Ranking seven arrangements of Li₂H⁵⁺ at R = 0.6 bohr

Two electrons move in the continuum around fixed charges Z = 3, 3 and 1. In atomic units Ĥ is the sum of h = −∇²/2 − ΣZ/r for each electron and the Coulomb energies among the electrons and among the centres. With R = 0.6, the shapes are:
(a) Li(1), H and Li(2) lie on a line in that order, with spacing R (D∞h)
(b) Li(1), Li(2) and H lie on a line in that order, with spacing R (C∞v)
(c) Li(1) and Li(2) are each a distance R from H, at an angle of 90° (C2v, in the yz plane)
(d) Li(1) and H are each a distance R from Li(2), at an angle of 90° (Cs)
(e) Li(1) and Li(2) are each a distance R from H, at an angle of 120° (C2v, in the yz plane)
(f) Li(1) and H are each a distance R from Li(2), at an angle of 120° (Cs)
(g) Li(1), Li(2) and H form an equilateral triangle of side R (C2v, in the yz plane)
How are their lowest singlets and triplets ordered?

Bounds are rounded outwards (lower ones down, upper ones up). Widths come from the printed bounds.

Each shape's own Coulomb energy, and certified bounds on its lowest one-electron levels, are:

shape | centres' energy | lower bounds on the levels of h
(a) | 2·3/0.6 + 9/1.2 = 17.5 | 1σg −9.471, 1σu −7.773, 1πu −4.352
(b) | 3/0.6 + 9/0.6 + 3/1.2 = 22.5 | 1σ −11.616, 2σ −7.273, 1π −4.843
(c) | 2·3/0.6 + 9/0.8485 ≈ 20.607 | 1a₁ −10.737, 1b₂ −7.664, 2a₁ −5.073
(d) | 3/0.6 + 9/0.6 + 3/0.8485 ≈ 23.536 | 1a′ −11.890, 2a′ −7.177, 3a′ −5.419
(e) | 2·3/0.6 + 9/1.039 ≈ 18.66 | 1a₁ −9.968, 1b₂ −7.769, 2a₁ −4.702
(f) | 3/0.6 + 9/0.6 + 3/1.039 ≈ 22.887 | 1a′ −11.725, 2a′ −7.223, 3a′ −5.162
(g) | 2·3/0.6 + 9/0.6 = 25 | 1a₁ −12.195, 1b₂ −7.238, 2a₁ −5.547

The electrons' repulsion is positive, so filling those levels gives a lower bound, called bare. Bazley's bound restores part of the repulsion, by the Cauchy–Schwarz inequality 1/r₁₂ ≥ (Q r₁₂ Q)⁻¹ on a set Q of orbital pairs. Correlated Gaussians give the upper bound. If that lies below Bazley's bound ρ on the next level of the same symmetry (or a later one, if several are treated together), their residual, weighted by the inverse kinetic energy, gives a third lower bound (Temple and Lehmann). The lowest singlet has no node and so is totally symmetric, while for other spins the lower bounds are taken over every symmetry and Gaussians are tried in the likeliest. The leading configurations' weights are uncertified. Energies below include the centres' own, unrounded. Each enclosure's width is divided by the difference between the table's highest and lowest upper bounds, and braces group overlapping enclosures.

singlet | lowest found | bare | Bazley | best enclosure | width
(a) | ¹Σg⁺ (1σg)² 97% | −1.442 | −0.059 | [0.00483190, 0.00483761] | 0.00022%
(b) | ¹Σ⁺ (1σ)² 99% | −0.732 | 1.126 | [1.2557333, 1.2557607] | 0.0010%
(c) | ¹A₁ (1a₁)² 98% | −0.868 | 0.769 | [0.86809760, 0.86810692] | 0.00035%
(d) | ¹A′ (1a′)² 99% | −0.245 | 1.635 | [1.7625895, 1.7626431] | 0.0020%
(e) | ¹A₁ (1a₁)² 98% | −1.276 | 0.210 | [0.2918320, 0.2918444] | 0.00047%
(f) | ¹A′ (1a′)² 99% | −0.564 | 1.303 | [1.4313642, 1.4314119] | 0.0018%
(g) | ¹A₁ (1a₁)² 99% | 0.610 | 2.517 | [2.64413979, 2.64414844] | 0.00033%

So (a) < (e) < (c) < (b) < (f) < (d) < (g), with (a) the lowest of these by at least 0.28699439. Of 21 comparisons with the upper bounds, the bare bounds settle 2, Bazley's 21 and the best 21. Without the centres' energy the order is (g) < (d) < (f) < (b) < (c) < (e) < (a).

triplet | lowest found | bare | Bazley | best enclosure | width
(a) | ³Σu⁺ 1σg 1σu over 99% | 0.256 | 1.166 | [1.17797383, 1.17797766] | 0.000068%
(b) | ³Σ⁺ 1σ 2σ over 99% | 3.611 | 4.796 | [4.8220532, 4.8221469] | 0.0017%
(c) | ³B₂ 1a₁ 1b₂ over 99% | 2.205 | 3.302 | [3.3277008, 3.3277156] | 0.00026%
(d) | ³A′ 1a′ 2a′ over 99% | 4.468 | 5.689 | [5.716428, 5.716852] | 0.0075%
(e) | ³B₂ 1a₁ 1b₂ over 99% | 0.923 | 1.913 | [1.93295763, 1.93296495] | 0.00013%
(f) | ³A′ 1a′ 2a′ over 99% | 3.938 | 5.140 | [5.166382, 5.166652] | 0.0048%
(g) | ³B₂ 1a₁ 1b₂ over 99% | 5.567 | 6.810 | [6.8375939, 6.8376262] | 0.00057%

So (a) < (e) < (c) < (b) < (f) < (d) < (g), with (a) the lowest of these by at least 0.75497997. Of 21 comparisons with the upper bounds, the bare bounds settle 16, Bazley's 21 and the best 21. Without the centres' energy the order is (g) < (d) < (f) < (b) < (c) < (e) < (a).